A Delsarte–Yudin test of orthogonal simplices with 3, 4, 4 and 4 vertices as a ground state of 1/r⁴ on S¹⁰

N = 15 classical particles lie on the unit sphere in ℝ¹¹, and r is the chord between two. The energy E sums 1/r⁴ over all 105 pairs, and E₀ is its minimum. The candidate is the vertices of regular simplices of 3, 4, 4 and 4 points, centred at 0 in mutually orthogonal subspaces.

Bounds are rounded outwards (lower ones down, upper ones up). Unlike other decimals, differences from a bound (also as percentages) use its printed value.

The simplices contain 3 pairs with inner product −1/2 and 18 pairs with inner product −1/3, and the other 84 pairs are orthogonal.

With t = x·y = 1 − r²/2, a pair has f(t) = 1/(2 − 2t)². The zonal polynomials of S¹⁰ are P₁ = t, P₂ = (11t² − 1)/10, P₃ = (13t³ − 3t)/10, P₄ = (65t⁴ − 26t² + 1)/40, P₅ = (17t⁵ − 10t³ + t)/8, … Decimals are calculated from unrounded values, and then rounded.
t | partners n (mean) | f | P₂ | P₃ | P₄ | P₅
−1/2 | 2/5 | 1/9 | 7/40 | −1/80 | −23/640 | 7/256
−1/3 | 12/5 | 9/64 | 1/45 | 7/135 | −11/405 | −1/243
0 | 56/5 | 1/4 | −1/10 | 0 | 1/40 | 0
So E/N = ½ Σ n f = 2291/1440. The candidate's structure factors S_k = 1 + Σ n P_k are S₁ = 0, S₂ = 1/300, S₃ = 403/360, S₄ = 51859/43200, S₅ = 10379/10368, so it's a 1-design. Any configuration's S_k are sums of squares, and for h = Σ c_k P_k,
2E/N = 15c₀ − h(1) + Σ n (f − h) + Σ_(k≥1) c_k S_k.
A bound needs h ≤ f and c₁, c₂, … ≥ 0.

Interpolating f at its own −1/2, −1/2, −1/3, −1/3, 0, 0 gives Newton coefficients 1/9, 4/27, 25/144, 17/96, 23/96, 29/96, and h = 164497/494208 + (10901/14976) P₁ + (17921/19008) P₂ + (312725/381888) P₃ + (107/234) P₄ + (29/204) P₅. It proves E₀/N ≥ 0.7854, and misses the candidate by (c₂S₂ + c₃S₃ + c₄S₄ + c₅S₅)/2 ≈ 0.806.

In an ideal 2-design, the 14 partners would have Σt = −1, Σt² = 4/11. Radau quadrature puts them at −1 and the root of 143t + 7, that is at −1, −0.049, with weights 0.33, 13.67. Let h touch f nearby. The divided differences of f at −1, −1/15, −1/15 are
order 0: 1/16, 225/1024, 225/1024
order 1: 345/2048, 3375/8192
order 2: 4275/16384
Newton's products expand as
t + 1 = 1 + P₁
(t + 1)(t + 1/15) = 26/165 + (16/15) P₁ + (10/11) P₂
So h = 24517/90112 + (915/2048) P₁ + (21375/90112) P₂. The slack f − h = (225/16384)(t + 1)(t + 1/15)²(27 − 19t)/(1 − t)² is nonnegative on [−1, 1). Hence E₀/N ≥ (15c₀ − h(1))/2 = (15 × 24517/90112 − 979/1024)/2, and
1.5625 ≤ E₀/N ≤ 1.5910.

These bounds differ by 0.0285, which is 2.8% of the 1.03 saved over random positions. Of the slack, 14.7% comes from t = −1/2, 51.5% from t = −1/3, 32.4% from t = 0 and 1.4% from S₂. The candidate is not a ground state: numerical descent reaches a verified E/N ≤ 1.5866, which is below the candidate's E/N by 0.00437, or 15% of the gap. So 1.5625 ≤ E₀/N ≤ 1.5866.

Lower degrees give 1.524 (degree 1, contacts at −0.071).